Particular solutions in a convex quadrilateral

The vertices are A(0, 0), B(7, 0), C(4, 3) and D(2, 2), anticlockwise. Enclose the lowest eigenvalues of the continuum −∇² with hard walls.

Bounds are rounded outwards (lower ones down, upper ones up), and the relative error ε is rounded up.

In polar coordinates about a corner, with θ = 0 on the next side and continuous across the polygon, write [ν] = J_ν(1.48r) sin νθ. If ν is a multiple of 180°/angle, this vanishes on both adjacent sides. The sum u of the terms below solves −∇²u = 1.48²u exactly, and is fitted to be small on the walls. Every fit starts from an accurate finite-element estimate of the level.

corner | angle | terms | r, θ at (3.6, 1.4) | value there
A | 45° | −0.07[4] + 0.01[8] | 3.863, 21.3° | −0.0268
B | 45° | 0.1[4] | 3.677, 22.6° | 0.0398
C | 108.43° | 2.16[1.660] − 1.12[3.320] + 2.2[4.980] − 1.81[6.640] | 1.649, 49.4° | 0.9983
D | 161.57° | 0.56[1.114] + 0.45[2.228] − 0.5[3.342] − 1.21[4.456] + 1.28[5.571] + 1.61[6.685] − 1.81[7.799] | 1.709, 114.4° | −0.0126

side | u at its midpoint, corner by corner | proved bound on its size along the side
AB | −0.2826 + 0.2877 = 0.0051 | 0.0076
BC | 0.0143 − 0.0187 = −0.0044 | 0.0075
CD | −0.0098 + 0.0128 = 0.0030 | 0.0100
DA | −0.016 + 0.003 = −0.013 | 0.021

On the disc of radius 1.25 about (3.6, 1.4), the angular mean of u is 0.9987 J₀(1.48r), whose square integrates to 0.9987²π×1.25²(J₀² + J₁²), with J₀ = 0.3109 and J₁ = 0.5818 at the rim. So ‖u‖ ≥ 1.45. Then ε = (wall maximum)√area/‖u‖ ≤ 0.021√11.5/1.45 ≤ 0.050, and Moler–Payne puts a level between 1.48²/(1 ± ε), in [2.08, 2.31]. It is λ₁, since finite elements prove λ₂ ≥ 4.05. Longer sums, with the wavenumber refitted, give:

terms | relative error ε | lower | upper | time
16 | 0.042 | 2.10 | 2.30 | 0.1 s
24 | 0.0047 | 2.187 | 2.208 | 0.2 s
32 | 0.00066 | 2.1961 | 2.1991 | 0.2 s
40 | 0.00012 | 2.19735 | 2.19789 | 0.2 s
48 | 1.2×10⁻⁵ | 2.197592 | 2.197645 | 0.3 s

With one corner left out and all 32 terms placed at the others, ε is 0.026 without D (ν = 1.114), 0.011 without C (ν = 1.660), 0.0052 without A (ν = 4) and 0.0012 without B (ν = 4).

Higher levels are enclosed in the same way, and numbered by finite-element bounds on their neighbours.

level | the one before ≤ | the next ≥ | ε, 48 terms | enclosure
2 | 2.20 | 5.80 | 3.2×10⁻⁶ | 4.090092 to 4.090119
3 | 4.10 | 7.11 | 6.4×10⁻⁶ | 5.874569 to 5.874645
4 | 5.88 | 8.27 | 9.6×10⁻⁶ | 7.21594 to 7.21609